How much charge puts FN¹⁵⁺'s 2pπ level at −18?

An electron in ℝ³ has H = −½Δ − λ(9/r_A + 7/r_B) in atomic units, with A and B fixed 0.5 apart. 2pπ is the lowest level with axial angular momentum 1. We enclose the coupling λ at which its energy is −18.

Bounds are rounded outwards (lower ones down, upper ones up), and the denominator ⟨P·WP⟩ is rounded down. Gaps come from the printed bounds.

Put ξ = (r_A+r_B)/0.5, η = (r_B−r_A)/0.5 and ψ = (x+iy)e^(−1.5ξ)P(ξ,η), with AB along z. Times 2r_Ar_B, the equation becomes LP = λWP, with W = 8ξ + η ≥ 7 and
LP = −(ξ²−1)(P_ξξ − 3P_ξ) − 4ξ(P_ξ − 1.5P) − (1−η²)(P_ηη − 2.25P) + 4ηP_η.
L is symmetric for the weight [(ξ²−1)(1−η²)]e^(−3ξ), under which ξ and η are independent, with ⟨ξ⟩ = 7/4, ⟨ξ²⟩ = 10/3, ⟨ξ³⟩ = 251/36, ⟨ξ⁴⟩ = 145/9, ⟨η²⟩ = 1/5, ⟨η⁴⟩ = 3/35, ⟨η⁶⟩ = 1/21 and ⟨η⁸⟩ = 1/33.

λ is the lowest eigenvalue of this problem, and Temple's bound needs a floor ρ under the second. The values of 1/λ are the eigenvalues of the attraction relative to −½Δ + 18. For one charge Z they are (1/6)Z times 1/2 (once), 1/3, 1/4, …, from hydrogen's levels at m = 1. By Weyl's inequality, the sum's second is at most A's second plus B's first. So 1/λ₂ ≤ (3/2)(1/3) + (7/6)(1/2), and ρ = 12/13 will do. Adding the two top ones already gives λ ≥ 3/4.

L acts as
L(1) = 2.25 + 6ξ − 2.25η²,
L(ξη²) = −2ξ − 3η² + 8.25ξη² + 9ξ²η² − 2.25ξη⁴,
L(ξ) = −3 − 1.75ξ + 9ξ² − 2.25ξη²,
L(η) = 6.25η + 6ξη − 2.25η³,
so P = 6 + ξ + 2η + ξη² has LP = 10.5 + 32.25ξ + 12.5η + 9ξ² + 12ξη − 16.5η² + 6ξη² − 4.5η³ + 9ξ²η² − 2.25ξη⁴ and WP = 48ξ + 6η + 8ξ² + 17ξη + 2η² + 8ξ²η² + ξη³.
Then ⟨P·LP⟩/⟨P·WP⟩ ≈ 861.771/988.869, the mean, is between 0.8714 and 0.8715, so λ ≤ 0.8715. The residual f = LP − 0.87WP is
10.5 − 9.51ξ + 7.28η + 2.04ξ² − 2.79ξη − 18.24η² + 6ξη² − 4.5η³ + 2.04ξ²η² − 0.87ξη³ − 2.25ξη⁴.
Averaged over η, f² is about 68.107 − 130.71ξ + 105.39ξ² − 40.791ξ³ + 6.1829ξ⁴, and its exact coefficients give ⟨f²⟩ ≤ 5.88. The variance is at most ⟨f²/W⟩/⟨P·WP⟩, and W ≥ 7 puts that under 5.88/(7×988.869) ≤ 0.000850. Temple's bound, mean − variance/(ρ − mean), is λ ≥ 0.8714 − 0.000850/(12/13 − 0.8715) ≥ 0.854.

Goerisch's device recovers what W ≥ 7 wastes: for any polynomial w, ⟨f²/W⟩ ≤ 2⟨fw⟩ − ⟨Ww²⟩ + ⟨(f−Ww)²⟩/7. From 0.840 at w = 0, the best w of degrees (0,1) in ξ and η gives 0.789 (λ ≥ 0.8559), (1,2) gives 0.430 (λ ≥ 0.8629), (1,4) gives 0.399 (λ ≥ 0.8635), (2,6) gives 0.358 (λ ≥ 0.8643) and (4,8) gives 0.350 (λ ≥ 0.8645).

At w = 0, dropping any term but the 6 from 6 + ξ + 2η + ξη² leaves [0.813, 0.874] without ξη², [0.825, 0.873] without ξ and [0.826, 0.875] without 2η.

Lehmann's method maximizes Temple's bound over all P of given degrees in ξ and η, still with ρ = 12/13. The small w has the same degrees as P, and the large w, which the gap refers to, one more in ξ and two more in η. Each row raises whichever degree turns out to help more.
degrees | λ ≥ (small w) | λ ≥ (large w) | λ ≤ | gap/λ | time
(0,0) | 0.735 | 0.799 | 0.879 | 9.2% | 1 ms
(1,0) | 0.794 | 0.834 | 0.877 | 4.9% | 2 ms
(1,1) | 0.819 | 0.844 | 0.874 | 3.4% | 4 ms
(1,2) | 0.8680 | 0.8693 | 0.8712 | 0.22% | 7 ms
(2,2) | 0.86955 | 0.87026 | 0.87110 | 0.096% | 20 ms
(2,3) | 0.87071 | 0.87087 | 0.87107 | 0.023% | 30 ms
(2,4) | 0.870904 | 0.870969 | 0.871066 | 0.011% | 40 ms
(3,4) | 0.871041 | 0.871050 | 0.871064 | 0.0016% | 70 ms
(4,4) | 0.8710580 | 0.8710601 | 0.8710631 | 0.00034% | 0.1 s

By scaling, charges 9 and 7 at the distance 0.5λ have the energy (−18)/λ². By the virial theorem, distance times energy falls as they part, so FN¹⁵⁺ at 0.5 has 2pπ below (−18)/0.871064 ≤ −20.66.